Closing an energy window from both sides: 8 electrons in 6 orbitals of ZnO(CH₃)⁻ with its Zn–C bond stretched to 3.80 Å

ZnO(CH₃)⁻, linear at the metal, with its Zn–C bond stretched from 2.02 to 3.80 Å. Its heavy atoms lie along y. Bond lengths in Å: Zn–O 1.63. We keep 8 electrons in 6 localized RHF/def2-SVP orbitals, and freeze the other 40. Filled in the mean field: 1 = σ(Zn–O), 2 = px(O), 3 = pz(O), 4 = σ(Zn–C). Empty: 5 = σ*(Zn–O), 6 = pz(Zn).

H = Σ h_pq E_pq + ½ Σ (pq|rs)(E_pq E_rs − δ_qr E_ps), where E_pq = a_p†a_q + b_p†b_q, and a and b annihilate up and down electrons. Our bounds are for this finite model, defined by these rounded integrals, with h_pq = h_qp, (pq|rs) = (qp|rs) = (rs|pq) and all others zero. All energies are in millihartree.
h11 = −3630, h22 = −3391, h33 = −3391, h44 = −1338, h55 = −2307, h66 = −1809, h14 = 128, h15 = 785, h36 = 515, h45 = −196
(11|11) = 662, (11|22) = 576, (11|33) = 576, (11|44) = 142, (11|55) = 435, (11|66) = 350, (22|22) = 677, (22|33) = 613, (22|44) = 125, (22|55) = 399, (22|66) = 312, (33|33) = 677, (33|44) = 125, (33|55) = 399, (33|66) = 328, (44|44) = 450, (44|55) = 189, (44|66) = 171, (55|55) = 345, (55|66) = 309, (66|66) = 354
(12|12) = 62, (13|13) = 62, (14|14) = 4, (15|15) = 121, (16|16) = 22, (23|23) = 32, (24|24) = 1, (25|25) = 19, (26|26) = 6, (34|34) = 1, (35|35) = 19, (36|36) = 61, (45|45) = 39, (46|46) = 5, (56|56) = 44
(11|14) = −29, (11|15) = −172, (11|36) = −83, (11|45) = 55, (22|14) = −28, (22|15) = −170, (22|36) = −120, (22|45) = 49, (33|14) = −28, (33|15) = −170, (33|36) = −138, (33|45) = 49, (44|14) = −3, (44|15) = 19, (44|36) = 12, (44|45) = −82, (55|14) = −11, (55|15) = −79, (55|36) = −41, (55|45) = 32, (66|14) = 3, (66|15) = −5, (66|36) = 3, (66|45) = 40
(12|24) = −3, (12|25) = −16, (13|16) = 1, (13|34) = −3, (13|35) = −16, (13|46) = 5, (13|56) = 28, (14|15) = 20, (14|36) = 11, (14|45) = 3, (15|36) = 68, (15|45) = −10, (16|34) = 2, (16|35) = 15, (16|46) = 7, (16|56) = 23, (23|26) = −9, (24|25) = 3, (34|35) = 3, (34|46) = 1, (34|56) = 1, (35|46) = 2, (35|56) = 5, (36|45) = −4, (46|56) = 13

We want a narrow window on the energy E of the lowest singlet. Is the lower bound or the trial state more at fault? The variational 2-RDM (two-electron reduced density matrix) lower bound, or bootstrap, is a semidefinite program. Its unknowns are the one- and two-body moments (expectation values), and it minimizes ⟨H⟩ under conditions that the true state meets. The moments that it finds, the minimizer, need not be those of any state. They can be taken real, and averaged over spin rotations and the changes of orbitals' signs that leave H unchanged. We start with the sum rules ⟨N⟩ = 8, ⟨E_pq N⟩ = 8⟨E_pq⟩ and ⟨S²⟩ = 0, and with ⟨O†O⟩ ≥ 0 for every O that removes two electrons (the P condition), adds two (Q) or moves one (G). At each step we try further conditions, going on to larger ones, up to a limit, if none gains much. We shortlist them by their results, and from that list keep the cheapest that gains at least two thirds as much as the best. We then try some larger trial states, and take the smallest that would gain more than that condition did. As if full CI were out of reach, we allow at most 89 coefficients.

For orbital 1, say, α1 = a1†a1, β1 = b1†b1, α1′ = 1 − α1, n1 = E11, m1 = 2 − n1, S1 is its spin, and s1 and d1 project on single and double occupation. A configuration lists the number of electrons in each orbital. The upper bound comes from a cheap configuration-interaction (CI) trial state, here CI in the configurations 222200, 121211, 022220, 220202 and 222020, at −12756.997. Its main configurations, with their weights rounded down, are 222200 97.9%, 121211 0.84%, 022220 0.82%, 220202 0.23%, 222020 0.13%. We start from the minimizer's likeliest configuration, and add others, now and later, in order of their gains in perturbation theory. Numbers are computed in floating point unless they are called proved. Proved bounds are rounded outwards. Unproved energies and gains can be off by 1 in their last digit, as we round them so that they add up. Working uses the printed numbers, an expectation value given without working uses the unrounded moments, and a 0 may be a small number rounded.

Step 1. P, Q and G give −12763.899, which leaves a gap of 6.902. We show a few of the moments, rounded, in units of 10⁻⁴. We mostly pick ones that differ a lot from the trial state's, or that a test below depends on.
moment | meaning | trial state | minimizer
d6 | pz(Zn) doubly occupied | 24 | 92
m3 | holes in pz(O) | 133 | 322
n6 | electrons in pz(Zn) | 133 | 341
m1n5 | holes in σ(Zn–O) times electrons in σ*(Zn–O) | 414 | 512
S3·S6 | spin correlation of pz(O) and pz(Zn) | −55 | −121
E51 | an electron from σ(Zn–O) to σ*(Zn–O) | 0 | 38
E54² | a pair from σ(Zn–C) to σ*(Zn–O) | −726 | −1098
Against the trial state, the minimizer changes the terms of H that move no electrons by +14.47. Among the others, it saves most on moving an electron from σ(Zn–O) to σ*(Zn–O) (−5.86), then two electrons from σ(Zn–O) and pz(O) to σ*(Zn–O) and pz(Zn) (−4.50), then an electron from pz(O) to pz(Zn) (−3.67).
With K = n5 + n6 electrons excited, ⟨K(K − 1)⟩/⟨K⟩ would be 1 for double excitations alone. It is 1.00 in the trial state and 1.29 in the minimizer, whose excitations come in larger bunches.

Erdahl's T1 condition is ⟨O†O + OO†⟩ ≥ 0 for any sum O of products of three annihilators. The three-body terms cancel. T2 is like T1, but for products of a creator followed by two annihilators. The negative eigenvalues of the whole T1 matrix, over spin orbitals, add up to −261 in those units, with most weight on products of the orbitals 456 (22%), 466 (9%), 155 (8%) and 366 (8%). Those of T2 add up to −2298, led by 1†46 (7%), 4†13 (5%), 3†46 (5%) and 4†15 (4%).

To find the numbered tests, we scan thousands of simple inequalities at the minimizer, and pick a few that it breaks, favouring short ones with a large estimated gain.

(1) W = 5 S3·S6 − 3 S1·S6 vanishes unless pz(Zn) has an unpaired electron. If only orbital 3 has one too, W ≥ −15/4, and if only 1 has, W ≥ −¾. If both have, W is ½ in the quartet and −4 or 3 in the doublets. So W ≥ −4 s6.
⟨4 s6 + 5 S3·S6 − 3 S1·S6⟩ = 4(157) + 5(−121) − 3(22) = −43, which is impossible. The trial state gives 9.5.

(2) This tests the amplitude for moving a pair from σ(Zn–C) to σ*(Zn–O) with the T2 operators u = b4†a1a5 and v = b5†a1a4, writing (u,v) for ⟨u†v + vu†⟩.
(u,u) = ⟨α1β4′α5 + α1′β4α5′⟩ = ⟨½ m1 − ¼ m1m4 − ¼ m1n5 + ¼ m4n5 + ⅓ S1·S4 + ⅓ S1·S5 + ⅓ S4·S5⟩ = ½(314) − ¼(61) − ¼(512) + ¼(149) + ⅓(−2) + ⅓(−82) + ⅓(−6) = 21
(v,v) = ⟨α1α4β5′ + α1′α4′β5⟩ = ⟨1 − ½ m1 − ½ m4 − ½ n5 + ¼ m1m4 + ¼ m1n5 + ¼ m4n5 + ⅓ S1·S4 + ⅓ S1·S5 + ⅓ S4·S5⟩ = 10000 − ½(314) − ½(80) − ½(388) + ¼(61) + ¼(512) + ¼(149) + ⅓(−2) + ⅓(−82) + ⅓(−6) = 9759.5
(u,v) = ⟨−a5†b5†b4a4⟩ = ⟨−½ E54²⟩ = −½(−1098) = 549
For O = 19u − v, (O,O) = 361(21) + 9759.5 − 38(549) = −3521.5, which is impossible. The trial state gives 1871.

T2′ extends T2 by letting each of its two squares add its own single annihilators, on any of the same orbitals, to O. Braces limit O to some orbitals. Three sets in braces give the orbitals for each of O's three factors. We can ask that a few orbitals have a positive reduced density matrix, with only the electron numbers and spins that the other orbitals can complete. Its higher moments are new unknowns, shared with any other condition on those orbitals.
A condition's cost is its number of Lagrange multipliers: one for an equation or inequality, and r(r + 1)/2 for each spin block with r rows, which makes 2034 for P, Q and G. Its least eigenvalue is that of its matrix at the current minimizer, in the moments' units, with a row for each distinct product of operators. Its gain is the rise in the bound when we add it and solve again. A density matrix has a row for each allowed state. Higher moments are chosen to make the least eigenvalue as large as possible, even where kept conditions share them.
To search for good orbitals for a type of condition, we estimate the gains of many choices, solve with up to three of the most promising, and list the best. Other candidates may just take the orbitals of a numbered test. In all we solve with 16 conditions, and list 9. From a long list like this one we also drop some at random, but never the best of all.
condition | cost | least eigenvalue | gain
T2 on {4,5}†{1}{4,5} | 46 | −10 | 0.170
T2′ on {1,4} | 81 | −8.4 | 0.057
density matrix of {1,3,6} | 91 | −0.82 | 0.051
(1) for every choice of orbitals | 120 | – | 0.018
(2) for every choice of orbitals | 120 | – | 0.130
T1 on {1,3,4,6} | 220 | −3.6 | 0.018
density matrices of {1,2,4}, {1,3,4}, {1,4,5} and {1,4,6} | 364 | −2.4 | 0.518
T2 on {1,4,5}†{3,6}{1,4,5} | 837 | −25 | 0.857
T1 on {1,3,4,5,6} | 875 | −33 | 0.547
We keep T2 on {1,4,5}†{3,6}{1,4,5}, and the gap falls to 6.045.

We can also lower the upper bound. The trial state has 6 coefficients, one for each spin-adapted configuration, and we try some with more.
trial state | coefficients | fall in energy
the same CI with 221201 and 120212 added | 8 | 2.984
the same CI with 221201, 120212, 021221 and 220220 added | 10 | 4.013
the same CI with 221201, 120212, 021221, 220220, 122210, 202220, 122120 and 022202 added | 14 | 4.887
CI with at most two singly occupied orbitals | 75 | −8.167
We move to the same CI with 221201 and 120212 added, at −12759.981, and the gap falls to 3.061.

Step 2.
moment | meaning | trial state | minimizer
d5 | σ*(Zn–O) doubly occupied | 92 | 125
m4 | holes in σ(Zn–C) | 26 | 56
n5 | electrons in σ*(Zn–O) | 306 | 392
E51 | an electron from σ(Zn–O) to σ*(Zn–O) | −131 | 35
E51E63 | electrons from σ(Zn–O) to σ*(Zn–O) and from pz(O) to pz(Zn) | −1988 | −2182

The negative eigenvalues of T1 add up to −47, led by 366 (17%), 155 (15%), 456 (14%) and 356 (8%). Those of T2 add up to −386, led by 5†36 (6%), 3†15 (5%), 3†45 (4%) and 1†36 (4%).

Doublet or quartet limits O to that spin.
We solve with 14 conditions, and list 8.
condition | cost | least eigenvalue | gain
quartet T1 | 210 | 0.44 | 0.000
doublet T1 on {3,6}{1,5,6}{1,4,5,6} | 351 | −7.8 | 0.039
T2′ on {2,4,5} | 606 | −0.97 | 0.009
T1 on {1,3,4,5,6} | 875 | −7.8 | 0.050
quartet T2 on {1,3,4,5,6} | 1275 | −6.5 | 0.163
doublet T1 | 2485 | −8.3 | 0.089
all of T1 | 2695 | −8.3 | 0.089
quartet T2 | 4095 | −6.5 | 0.176
We keep quartet T2 on {1,3,4,5,6}, and the gap falls to 2.898.

trial state | coefficients | fall in energy
the same CI with 021221 and 220220 added | 10 | 1.029
the same CI with 021221, 220220, 202220 and 122120 added | 12 | 1.560
the same CI with 021221, 220220, 202220, 122120, 022202, 221111, 122210 and 122102 added | 17 | 2.144
CISDT (up to three electrons moved from 222200) | 85 | 2.386
We move to the same CI with 021221 and 220220 added, at −12761.010, and the gap falls to 1.869.

Step 3.
moment | meaning | trial state | minimizer
m2 | holes in px(O) | 0 | 14
m4 | holes in σ(Zn–C) | 26 | 51
n5 | electrons in σ*(Zn–O) | 339 | 387
E52² | a pair from px(O) to σ*(Zn–O) | 0 | −517
E51E63 | electrons from σ(Zn–O) to σ*(Zn–O) and from pz(O) to pz(Zn) | −2103 | −2174
Against the trial state, the minimizer changes the terms of H that move no electrons by +2.70. Among the others, it saves most on moving a pair from px(O) to σ*(Zn–O) (−0.98), then two electrons from σ(Zn–O) and pz(O) to σ*(Zn–O) and pz(Zn) (−0.92), then a pair from σ(Zn–O) to pz(Zn) (−0.58).

The negative eigenvalues of T1 add up to −4, led by 456 (21%), 155 (18%), 366 (17%) and 156 (17%). Those of T2 add up to −82, led by 4†26 (7%), 2†34 (7%), 4†45 (4%) and 1†15 (4%).

We solve with 8 conditions, and list 6.
condition | cost | least eigenvalue | gain
quartet T1 | 210 | 0.24 | 0.000
T2′ on {2,4,5} | 606 | −1.2 | 0.003
density matrices of {1,2,4,5} and {1,3,5,6} | 1014 | −0.25 | 0.249
doublet T1 | 2485 | −1.1 | 0.019
all of T1 | 2695 | −1.1 | 0.019
quartet T2 | 4095 | −1.3 | 0.013
The last addition has cut the gain of quartet T2 from 0.176 to 0.013. We keep the density matrices of {1,2,4,5} and {1,3,5,6}, and the gap falls to 1.620.

trial state | coefficients | fall in energy
CI with no singly occupied orbital (DOCI) | 15 | −13.330
the same CI with 202220, 122120, 022202, 221111, 122102, 122210, 221021 and 121121 added | 20 | 1.257
CISD (up to two electrons moved from 222200) | 45 | −0.320
CISDT (up to three electrons moved from 222200) | 85 | 1.357
We move to the same CI with 202220, 122120, 022202, 221111, 122102, 122210, 221021 and 121121 added, at −12762.267, and the gap falls to 0.363.

Step 4.
moment | meaning | trial state | minimizer
m4 | holes in σ(Zn–C) | 39 | 51
n5 | electrons in σ*(Zn–O) | 364 | 380
m4n5 | holes in σ(Zn–C) times electrons in σ*(Zn–O) | 71 | 92
E54² | a pair from σ(Zn–C) to σ*(Zn–O) | −760 | −839
E63² | a pair from pz(O) to pz(Zn) | −1284 | −1323

The whole T1 matrix has hardly any negative part. The negative eigenvalues of T2 add up to −40, led by 4†45 (7%), 4†26 (6%), 2†34 (6%) and 3†26 (5%).

We solve with 6 conditions, and list 4.
condition | cost | least eigenvalue | gain
doublet T1 | 2485 | −0.64 | 0.007
all of T1 | 2695 | −0.64 | 0.007
T2′ on {1,2,3,4} | 2928 | 0.16 | 0.000
quartet T2 | 4095 | −0.66 | 0.007
We keep doublet T1, and the gap falls to 0.356.

trial state | coefficients | fall in energy
the same CI with 020222 and 222110 added | 22 | 0.076
the same CI with 020222, 222110, 220022 and 201221 added | 24 | 0.115
the same CI with 020222, 222110, 220022, 201221, 220112, 202202, 222002 and 022112 added | 28 | 0.161
CISDT (up to three electrons moved from 222200) | 85 | 0.100
We move to the same CI with 020222 and 222110 added, at −12762.343, and the gap falls to 0.280.

We stop here, as the gap is under 0.3.

These four additions cost 5611. Leaving out each addition in turn would lose 0.000, 0.066, 0.237 and 0.007. So T2 on {1,4,5}†{3,6}{1,4,5} could now be dropped. For comparison, with the last trial state, P, Q and G would leave 0.819 with all of T1 at a cost of 2695, or 0.108 with all of T2′ at a cost of 30201.

For the conditions that we kept, the Lagrange multipliers write H as a constant plus terms with nonnegative expectation values (a sum-of-squares certificate, too long to print). Rounding them and the trial state, checking in exact arithmetic and rounding the result outwards proves −12762.623 ≤ E ≤ −12762.342.
Evaluating the certificate in the trial state shows where the remaining gap is, rounded so as to add up: 0.010 in P, 0.045 in Q, 0.125 in G, 0.033 in quartet T2 on {1,3,4,5,6}, 0.058 in the density matrices of {1,2,4,5} and {1,3,5,6} and 0.009 in doublet T1. The other condition has under 0.001. Full CI, which is affordable here, gives −12762.440, so 0.097 of the gap is the trial state's own error.